Building the Kantorovich potential of seven electrons on 7 sites of a simple cubic lattice

A finite lattice model has seven electrons, at most two per site. The sites are A (0,0,0), B (1,0,0), C (0,1,0), D (0,2,0), E (0,3,0), F (1,3,0), G (0,4,0). The softened Coulomb pair energy 200/√(r² + 1) is rounded to w = 141, 115, 89, 82, 63, 60, 49, 47 at squared distances r² = 1, 2, 4, 5, 9, 10, 16, 17. A pair on one site has w = 200. The mean occupations are ρ = A 0.7, B 0.4, C 1.5, D 1.25, E 1.6, F 0.8, G 0.75. A plan is a mixture of configurations (lists of occupied sites) with these means, and V is the least mean repulsion of any plan. No quantum state with these occupations has less.

The pair energies are
    A   B   C   D   E   F   G
A 200 141 141  89  63  60  49
B     200 115  82  60  63  47
C         200 141  89  82  63
D             200 141 115  89
E                 200 141 141
F                     200 115
G                         200

Given any potential u on the sites, call a configuration's repulsion minus its sum of u its net energy. If c is the lowest of the 393 net energies, averaging gives V ≥ c + Σ u_i ρ_i. Start from u = 0. The lowest configuration is ABBDFGG, so V ≥ c = 1930.

If every lowest configuration has at most k electrons in a set S, but ρ(S) > k, raising u on S by δ gains δ(ρ(S) − k), until a fuller configuration ties. Each step scans many sets for an S with a large gain. It lists the configurations that are lowest, then one that ties with them soonest and its present net energy.
1. S = DE has ρ = 2.85 but gets 1 from ABBDFGG. ABBDEFG has 2 there, at 1989, so δ = 59. Now u = (0, 0, 0, 59, 59, 0, 0), c = 1871, V ≥ 2039.15.
2. S = CDE has ρ = 4.35 but gets at most 2 from ABBDEFG, ABBDFGG. ABCDEFG has 3 there, at 2027 − 59 − 59 = 1909, so δ = 38. Now u = (0, 0, 38, 97, 97, 0, 0), c = 1795, V ≥ 2128.45.
3. S = CDEF has ρ = 5.15 but gets at most 4 from ABBDEFG, ABCDEFG. ABCDEEF has 5 there, at 2217 − 38 − 97 − 97 − 97 = 1888, so δ = 93. Now u = (0, 0, 131, 190, 190, 93, 0), c = 1423, V ≥ 2235.4.
4. S = ACDEFG has ρ = 6.6 but gets 6 from ABCDEEF, ABCDEFG. ACCDEFG has 7 there, at 2235 − 131 − 131 − 190 − 190 − 93 = 1500, so δ = 77. Now u = (77, 0, 208, 267, 267, 170, 77), c = 961, V ≥ 2281.6.
5. S = BCDEG has ρ = 5.5 but gets 5 from ABCDEEF, ABCDEFG, ACCDEFG, ACDDEFG, ACDEEFG. BCCDEFG has 6 there, at 2174 − 208 − 208 − 267 − 267 − 170 − 77 = 977, so δ = 16. Now u = (77, 16, 224, 283, 283, 170, 93), c = 881, V ≥ 2289.6.
6. S = CDE has ρ = 4.35 but gets at most 4 from ABCDEEF, ABCDEFG, ACCDEFG, ACDDEFG, ACDEEFG, BCCDEFG. BCCDEEG has 5 there, at 2296 − 16 − 224 − 224 − 283 − 283 − 283 − 93 = 890, so δ = 9. Now u = (77, 16, 233, 292, 292, 170, 93), c = 845, V ≥ 2292.75.
7. S = CDEF has ρ = 5.15 but gets 5 from ABCDEEF, ACCDEFG, ACDDEFG, ACDEEFG, BCCDEEG, BCCDEFG. BCCDEEF has 6 there, at 2376 − 16 − 233 − 233 − 292 − 292 − 292 − 170 = 848, so δ = 3. Now u = (77, 16, 236, 295, 295, 173, 93), c = 830, V ≥ 2293.2.
8. S = ACDE has ρ = 5.05 but gets at most 5 from ABCDEEF, ACCDEFG, ACDDEFG, ACDEEFG, BCCDEEF, BCCDEEG, BCCDEFG. ACCDEEF has 6 there, at 2438 − 77 − 236 − 236 − 295 − 295 − 295 − 173 = 831, so δ = 1. Now u = (78, 16, 237, 296, 296, 173, 93), c = 825, V ≥ 2293.25.

The lowest configurations can now be mixed into ρ, and such a plan attains the bound:
probability | configuration | repulsion | sum of u
0.25 | ACDDEFG | 2294 | 1469
0.2 | BCCDEEG | 2296 | 1471
0.15 | ACCDEFG | 2235 | 1410
0.15 | ACDEEFG | 2294 | 1469
0.1 | ABCDEEF | 2217 | 1392
0.1 | BCCDEEF | 2376 | 1551
0.05 | ACCDEEF | 2438 | 1613
Hence V = 0.25·2294 + 0.2·2296 + 0.15·2235 + 0.15·2294 + 0.1·2217 + 0.1·2376 + 0.05·2438 = 2293.25, which is 653.57 below the mean field, ½Σ_ij w_ij ρ_i ρ_j ≈ 2946.82. Relative to that 653.57, the gap was 56% initially, 25% after step 2, 1.8% after step 4, 0.077% after step 6 and 0.0077% after step 7.

Other starting points would have given:
trial potential | u, rounded | lowest | V ≥ | gap
the Hartree potential Σ_j w_ij ρ_j | 705, 635, 876, 941, 916, 806, 726 | ACDDEFG | 2275.65 | 2.7%
the Fermi–Amaldi potential, 6/7 of Σ_j w_ij ρ_j | 604, 545, 751, 807, 785, 691, 623 | ABCDEFG, BCCDEFG | 2273.1 | 3.1%
the potential of ρ less the one unit of charge nearest the site (its own first) | 522, 471, 676, 741, 716, 618, 541 | BCCDEFG | 2274.8 | 2.8%